Temple's bound by hand for the lowest Pᵉ level of charges −1, −1, +4 with masses 4, 1, 36

Particles 1, 2 and 3 have charges −1, −1, +4 and masses 4, 1, 36, and move in continuous space. With ħ = 1,
H = p₁²/8 + p₂²/2 + p₃²/72 − 4/r₁ − 4/r₂ + 1/r₁₂,
where r₁ and r₂ are measured from particle 3 and p₃ = −p₁ − p₂.
The Pᵉ sector has L = 1 and even parity. It has no s orbitals, so its continuum starts at E∞ = −7.2, the 2p energy of the pair (1, 3), whose reduced mass is 3.6. Enclose its lowest level E₁ with a single exponential, relative to the binding energy B = E∞ − E₁.

Bounds are rounded outwards (lower ones down, upper ones up). Gaps and the final percentages come from the printed numbers.

Removing the recoil. Particle 3's kinetic energy and a share of particle 1's attraction form a hydrogenic problem, with no s wave in this sector, so p₃²/72 − 0.4/r₁ ≥ −36 × 0.4²/8. That leaves an atom with a fixed centre:
H ≥ H′ = p₁²/8 + p₂²/2 − 3.6/r₁ − 4/r₂ + 1/r₁₂ − 0.72

The next level. Removing the positive term 1/r₁₂ lowers the first levels to −9.2 (2p2p), −8.08888… (2p3p) and −7.7 (2p4p). On 2p2p and 2p3p, r₁₂ has the matrix D ≈ [1.3054, −0.42936; −0.42936, 3.1500], and by Cauchy–Schwarz 1/r₁₂ is at least the operator that is D⁻¹ on them and 0 elsewhere (Bazley's projection). Adding D⁻¹ to their energies gives [−8.39800, 0.10932; 0.10932, −7.75652], with eigenvalues −8.4161 and −7.7384. 2p4p and the higher states stay put, so, rounding down, E₂ ≥ −7.739. With no level in between, (H − E₁)(H + 7.739) ≥ 0, which is Temple's E₁ ≥ ⟨H⟩ − σ²/(−7.739 − ⟨H⟩) for a state with ⟨H⟩ < −7.739 and variance σ².

An uncorrelated function. Take φ = A exp(−7.2r₁ − 1.5r₂), with wⱼ = xⱼ + iyⱼ, A = w₁z₂ − z₁w₂ and θᵢ the angle at particle i:
Hφ/φ = −8.35625 − 11/(12r₂) + 1/r₁₂ − 0.3 cos θ₃.
Here ⟨1/r₂⟩ = 0.75, ⟨1/r₁₂⟩ ≈ 0.7219 and ⟨cos θ₃⟩ = 0, so ⟨H⟩ ≈ −8.35625 − 0.68750 + 0.72190 = −8.32185, which rounds up to −8.3218. Also ⟨1/r₁₂²⟩ ≈ 0.6782, ⟨1/r₂²⟩ = 0.75, ⟨1/(r₂r₁₂)⟩ ≈ 0.6932, ⟨cos² θ₃⟩ = 0.2 and ⟨cos θ₃/r₁₂⟩ ≈ 0.04216. The covariances of 1/r₂, 1/r₁₂ and cos θ₃ are
[0.1875, 0.1518, 0; 0.1518, 0.1571, 0.04216; 0, 0.04216, 0.2000].
Weighted by the coefficients in Hφ/φ, the diagonal gives 0.1576 + 0.1571 + 0.0180 and the cross terms −0.3036, so σ² ≈ 0.0291. Subtracting 0.0291/0.5828 gives −8.3718 ≤ E₁ ≤ −8.3218.

For scale, a separate calculation with 91 Hylleraas terms gives −8.323957 ≤ E₁ ≤ −8.323940, whose upper end gives B ≈ 1.12. These are several choices of exp(−αr₁ − βr₂ + γr₁₂), some tuned on a coarse grid:
choice | α, β, γ | E₁ ≤ | σ² | E₁ ≥ | gap/B
hydrogenic | 7.2, 1.9459…, 0 | −8.2302 | 0.223 | −8.685 | 0.41
tuned for ⟨H⟩ at γ = 0 | 7.2, 1.5, 0 | −8.3218 | 0.0291 | −8.3718 | 0.045
tuned for Temple at γ = 0 | 7.2, 1.5, 0 | −8.3218 | 0.0291 | −8.3718 | 0.045
tuned for ⟨H⟩ | 7.2, 1.5, 0 | −8.3218 | 0.0291 | −8.3718 | 0.045
tuned for Temple | 7.2, 1.5, 0 | −8.3218 | 0.0291 | −8.3718 | 0.045
exact cusps | 7.2, 1.9459…, 0.4 | −8.2911 | 0.229 | −8.706 | 0.37

One more term, ψ = (1 + t f) A exp(−7.2r₁ − 1.5r₂), with t chosen for the lower bound:
f | t | E₁ ≤ | σ² | E₁ ≥ | gap/B
r₁₂² | −0.0094 | −8.3216 | 0.02792 | −8.3696 | 0.043
r₁r₂ cos θ₃ | 0.033 | −8.32232 | 0.025424 | −8.3660 | 0.039
r₂² | 0.052 | −8.3086 | 0.0331 | −8.3668 | 0.052
The table leaves out f = r₁₂, (r₁ − r₂)², r₁r₂, r₁, r₂ and (r₁₂ − r₂), each of which removes under 3% of the lower bound's error. For f = r₁r₂ cos θ₃, in Lehmann's form, E₁ ≥ −7.739 + ‖(H + 7.739)ψ‖²/⟨ψ|H + 7.739|ψ⟩ ≈ −7.739 − (0.36882 − 0.18831t + 2.8699t²)/(0.58286 + 0.031808t − 0.48217t²), which at t = 0.033 is at least −8.3660.

Measured from −8.323940, that function's upper bound is 0.14% of B higher and its lower bound 3.8% lower, against 78% without repulsion. Bazley's small matrix itself gives E₁ ≥ −8.417, which is 8.3% lower.